Density-matrix bounds for thioacetone (C₃H₆S) as the C1–C2 bond stretches, (8e, 8o)

The model geometry is C2v, with these bond lengths in Å: C1–C2, C2–C3 1.49; C2–S 1.62; C1–H1, C1–H3, C3–H5, C3–H6 1.09; C1–H2, C3–H4 1.09. Angles: C3–C2–C1 117°, H2–C1–C2 111°, H1–C1–C2 110°. Dihedrals: H1–C1–C2–C3 −59°, C3–C2–C1–H2 180°, S–C2–C1–H2 0°. From there C1–C2 is set to r = 1.3, 1.49, 1.8, 2.2, 2.5, 3 and 3.7 Å, the pieces moving rigidly. At each point H is the Coulomb Hamiltonian of 8 electrons in the 8 natural orbitals of a ¹A′ CASSCF/6-31G solution, with 16 inner orbitals (13 a′, 3 a″) kept full. This finite model is defined by its integrals in double precision, and its lower bounds say nothing about the continuum.

Orbitals at 1.49 Å (Cs labels; main atomic weights):
1 (a′): σ(C1–C2, C3–H4); C3 2p 33%, H4 1s 26%, C1 2p 13%
2 (a′): σ(C1–C2, C3–H4); C1 2p 29%, C2 2p 19%, H4 1s 16%
3 (a′): σ(C2–S); S 3p 50%, C2 2p 36%
4 (a″): π(C2–S); S 3p 61%, C2 2p 38%
5 (a″): π*(C2–S); C2 2p 58%, S 3p 38%
6 (a′): σ*(C2–S); S 3p 42%, C2 2p 24%, C2 2s 20%
7 (a′): σ*(C1–C2, C3–H4); H4 1s 32%, C1 2p 18%, C3 2p 14%
8 (a′): σ*(C1–C2, C3–H4); H4 1s 22%, C2 2p 21%, C1 2p 17%

E(r) is H's lowest singlet eigenvalue, in millihartree (mEh) from −514.511 hartree. The correlation energy will mean its depth below the restricted Hartree–Fock solution of H that is reached from Φ, the closed-shell determinant of these orbitals with most weight in that state. How do the lower bounds hold up along this path, and do MP2 or coupled cluster fall below them?

Energy bounds are rounded outwards (lower ones down, upper ones up), and MP2, CCSD and CCSD(T) energies towards E. The bounds' gaps, and the percentages that follow, come from the printed numbers.

⟨H⟩ is linear in the one- and two-electron density matrices (the moments), so its minimum under conditions that every state obeys is a lower bound, here certified in interval arithmetic. The minimizing moments are called the optimum. With annihilators a, occupations n = a†a and their total N, ⟨B†B⟩ ≥ 0 for any linear combination B of monomials aa (D), a†a† (Q) or a†a (G). For aaa (T1) or a†aa (T2), the three-electron terms cancel in ⟨B†B + BB†⟩ ≥ 0. The moments are spin-invariant, and obey the sum rules ⟨X(N − 8)⟩ = ⟨XS_z⟩ = 0 for X = 1 or a†a.

Full CI gives the trial state Ψ (¹A′), which is numerically exact, so the gaps below are the lower bounds' own slack.
r | natural occupations | weight of Φ | correlation energy | E ≤
1.3 Å | 1.99 1.98 1.97 1.92 0.08 0.03 0.02 0.01 | 0.93 | 88.3 | −53.991
1.49 Å | 1.98 1.98 1.97 1.92 0.08 0.03 0.02 0.02 | 0.93 | 95.5 | −96.942
1.8 Å | 1.98 1.97 1.96 1.91 0.09 0.04 0.03 0.02 | 0.91 | 107 | −75.834
2.2 Å | 1.98 1.97 1.91 1.88 0.12 0.10 0.03 0.02 | 0.87 | 125 | −19.200
2.5 Å | 1.98 1.97 1.90 1.77 0.23 0.10 0.03 0.02 | 0.82 | 144 | 14.398
3 Å | 1.98 1.97 1.90 1.49 0.51 0.11 0.03 0.02 | 0.69 | 185 | 43.917
3.7 Å | 1.98 1.97 1.89 1.19 0.81 0.11 0.03 0.02 | 0.55 | 243 | 54.282

Lower bounds, with each gap as a share of the correlation energy:
r | DQ | DQG | DQG+T1 | DQG+T1+T2
1.3 Å | −316 (297%) | −59.29 (6.0%) | −55.472 (1.7%) | −54.221 (0.26%)
1.49 Å | −400 (317%) | −103.34 (6.7%) | −98.631 (1.8%) | −97.214 (0.28%)
1.8 Å | −436 (337%) | −83.82 (7.5%) | −77.95 (2.0%) | −76.212 (0.35%)
2.2 Å | −424 (324%) | −28.38 (7.3%) | −21.87 (2.1%) | −19.729 (0.42%)
2.5 Å | −403 (290%) | 4.78 (6.7%) | 11.53 (2.0%) | 13.795 (0.42%)
3 Å | −392 (236%) | 34.22 (5.2%) | 41.12 (1.5%) | 43.314 (0.33%)
3.7 Å | −403 (188%) | 45.01 (3.8%) | 51.77 (1.0%) | 53.707 (0.24%)
mean seconds | 0.2 | 0.4 | 0.9 | 6.9

Next is the DQG optimum, uncertified. An eigenvalue is the least value of a condition's mean square over B with coefficients of norm 1 (– if above −10⁻⁵).
r | DQG gap | largest difference from Ψ's occupations | T1 eigenvalue | T2 eigenvalue | gap closed by T1
1.3 Å | 5.299 | 0.0084 | −0.0052 | −0.0074 | 72%
1.49 Å | 6.398 | 0.0099 | −0.0059 | −0.0097 | 74%
1.8 Å | 7.986 | 0.012 | −0.0095 | −0.014 | 74%
2.2 Å | 9.18 | 0.016 | −0.014 | −0.019 | 71%
2.5 Å | 9.618 | 0.018 | −0.016 | −0.023 | 70%
3 Å | 9.697 | 0.017 | −0.017 | −0.026 | 71%
3.7 Å | 9.272 | 0.017 | −0.018 | −0.030 | 73%

At 1.49 Å, Ψ has the leading weights |22220000⟩ 0.928, |22202000⟩ 0.032, |22111100⟩ 0.013 (digits are occupations of that point's natural orbitals, in order). The DQG optimum violates T1, for example on orbitals 3 [σ(C2–S)], 4 [π(C2–S)], 5 [π*(C2–S)] and 6 [σ*(C2–S)]. Take B₁ = a₅↓a₅↑a₃↑ and B₂ = a₆↑a₅↑a₄↓ (braces are anticommutators).
rounded mean of | Ψ | DQG
{B₁†, B₁} = n₃↑n₅↑n₅↓ + (1−n₃↑)(1−n₅↑)(1−n₅↓) = 1 − n₃↑ − n₅↑ − n₅↓ + n₃↑n₅↑ + n₃↑n₅↓ + n₅↑n₅↓ | 0.0393 | 0.0443
{B₂†, B₂} = n₄↓n₅↑n₆↑ + (1−n₄↓)(1−n₅↑)(1−n₆↑) | 0.0047 | 0.0023
{B₁†, B₂} = [n₅↑ + (1−n₅↑)]a†₃↑a†₅↓a₆↑a₄↓ = a†₃↑a†₅↓a₆↑a₄↓ | −0.0114 | −0.0133
In the last column the cross term's size exceeds the Cauchy–Schwarz limit √(0.0443×0.0023) = 0.0101. For B = B₁ + 3B₂, ⟨B†B + BB†⟩ = 0.0443 + 9×0.0023 − 6×0.0133 = −0.0148, against 0.0132 in Ψ. Alone, this 2×2 block gives E ≥ −103.26, closing 1.3% of the gap.

That optimum also violates T2, for example on orbitals 3 [σ(C2–S)], 5 [π*(C2–S)] and 6 [σ*(C2–S)]. For B = a†₅↓a₆↑a₃↑, {B†, B} = n₃↑(1−n₅↓)n₆↑ + (1−n₃↑)n₅↓(1−n₆↑) = n₅↓ − n₃↑n₅↓ + n₃↑n₆↑ − n₅↓n₆↑ has the mean 0.0013 in Ψ, but −0.0008 in that optimum. Alone, this inequality gives E ≥ −103.32, closing 0.3% of the gap.

At 3 Å, where the DQG gap is largest in mEh, Ψ has the leading weights |22220000⟩ 0.688, |22202000⟩ 0.230, |22020200⟩ 0.026. The DQG optimum violates T2, for example on orbitals 3 [π(C2–S)], 4 [σ(C1–C2)], 5 [σ*(C1–C2)] and 6 [π*(C2–S)]. Take B₁ = a†₃↓a₆↑a₄↑ and B₂ = a†₄↓a₅↑a₄↑.
rounded mean of | Ψ | DQG
{B₁†, B₁} = (1−n₃↓)n₄↑n₆↑ + n₃↓(1−n₄↑)(1−n₆↑) = n₃↓ − n₃↓n₄↑ − n₃↓n₆↑ + n₄↑n₆↑ | 0.262 | 0.262
{B₂†, B₂} = n₄↑(1−n₄↓)n₅↑ + (1−n₄↑)n₄↓(1−n₅↑) | 0.010 | 0.004
{B₁†, B₂} = −[n₄↑ + (1−n₄↑)]a†₄↓a†₆↑a₅↑a₃↓ = −a†₄↓a†₆↑a₅↑a₃↓ | 0.043 | 0.056
In the last column the cross term's size exceeds the Cauchy–Schwarz limit √(0.262×0.004) = 0.032. For B = B₁ − 4B₂, ⟨B†B + BB†⟩ = 0.262 + 16×0.004 − 8×0.056 = −0.122, against 0.078 in Ψ. Alone, this 2×2 block gives E ≥ 34.47, closing 2.6% of the gap.

That optimum also violates T1, for example on orbitals 3 [π(C2–S)], 4 [σ(C1–C2)], 5 [σ*(C1–C2)] and 6 [π*(C2–S)]. Take B₁ = a₅↓a₅↑a₃↑ and B₂ = a₆↓a₅↑a₄↑.
rounded mean of | Ψ | DQG
{B₁†, B₁} = n₃↑n₅↑n₅↓ + (1−n₃↑)(1−n₅↑)(1−n₅↓) = 1 − n₃↑ − n₅↑ − n₅↓ + n₃↑n₅↑ + n₃↑n₅↓ + n₅↑n₅↓ | 0.268 | 0.273
{B₂†, B₂} = n₄↑n₅↑n₆↓ + (1−n₄↑)(1−n₅↑)(1−n₆↓) | 0.010 | 0.004
{B₁†, B₂} = [n₅↑ + (1−n₅↑)]a†₃↑a†₅↓a₆↓a₄↑ = a†₃↑a†₅↓a₆↓a₄↑ | −0.043 | −0.056
In the last column the cross term's size exceeds the Cauchy–Schwarz limit √(0.273×0.004) = 0.033. For B = B₁ + 4B₂, ⟨B†B + BB†⟩ = 0.273 + 16×0.004 − 8×0.056 = −0.111, against 0.084 in Ψ. Alone, this 2×2 block gives E ≥ 34.46, closing 2.5% of the gap.

At 3.7 Å, Ψ has the leading weights |22220000⟩ 0.546, |22202000⟩ 0.370, |22020200⟩ 0.021. The DQG optimum violates T1, for example on orbitals 3 [π(C2–S)], 4 [σ(C1–C2)], 5 [σ*(C1–C2)] and 6 [π*(C2–S)]. Take B₁ = a₅↓a₅↑a₃↑ and B₂ = a₆↓a₅↑a₄↑.
rounded mean of | Ψ | DQG
{B₁†, B₁} = n₃↑n₅↑n₅↓ + (1−n₃↑)(1−n₅↑)(1−n₅↓) = 1 − n₃↑ − n₅↑ − n₅↓ + n₃↑n₅↑ + n₃↑n₅↓ + n₅↑n₅↓ | 0.405 | 0.409
{B₂†, B₂} = n₄↑n₅↑n₆↓ + (1−n₄↑)(1−n₅↑)(1−n₆↓) | 0.012 | 0.005
{B₁†, B₂} = [n₅↑ + (1−n₅↑)]a†₃↑a†₅↓a₆↓a₄↑ = a†₃↑a†₅↓a₆↓a₄↑ | 0.054 | 0.069
In the last column the cross term's size exceeds the Cauchy–Schwarz limit √(0.409×0.005) = 0.045. For B = B₁ − 5B₂, ⟨B†B + BB†⟩ = 0.409 + 25×0.005 − 10×0.069 = −0.156, against 0.165 in Ψ. Alone, this 2×2 block, the better of two tried, gives E ≥ 45.16, closing 1.6% of the gap.

MP2, CCSD (iterated from the CISD amplitudes) and CCSD(T) are floating-point values for the same H, on the restricted Hartree–Fock solution that Φ relaxes to. A value below a lower bound is marked with the first rung that shows it. A ? means that the printed bounds do not decide. Unmarked values lie above E.
r | HOMO–LUMO gap (hartree) | MP2 | CCSD | CCSD(T)
1.3 Å | 0.54 | −35.2 | −52.83 | −53.60
1.49 Å | 0.53 | −76.3 | −95.64 | −96.51
1.8 Å | 0.53 | −51.4 | −74.27 | −75.34
2.2 Å | 0.53 | 14.0 | −17.24 | −18.68
2.5 Å | 0.45 | 58.2 | 16.7 | 14.79
3 Å | 0.31 | 109.3 | 46.6 | 43.40 ?
3.7 Å | 0.20 | 132.2 | 57.2 | 51.2 < DQG+T1
CCSD(T) is below this H's exact energy at 3.7 Å, by at least 53.707 − 51.2 = 2.507 mEh (1.0% of the correlation energy).

One point's lower bound and another's upper bound enclose E(3.7 Å) − E(1.49 Å), which the trial energies put at 151.224.
conditions | at least | at most | width over that
DQG | 45.01 − (−96.942) = 141.952 | 54.282 − (−103.34) = 157.622 | 10%
DQG+T1 | 51.77 − (−96.942) = 148.712 | 54.282 − (−98.631) = 152.913 | 2.8%
DQG+T1+T2 | 53.707 − (−96.942) = 150.649 | 54.282 − (−97.214) = 151.496 | 0.56%
DQG proves that 1.49 Å is the lowest of these points in this orbital space, whereas DQ cannot rule out 1.3 Å, 1.8 Å, 2.2 Å, 2.5 Å, 3 Å or 3.7 Å.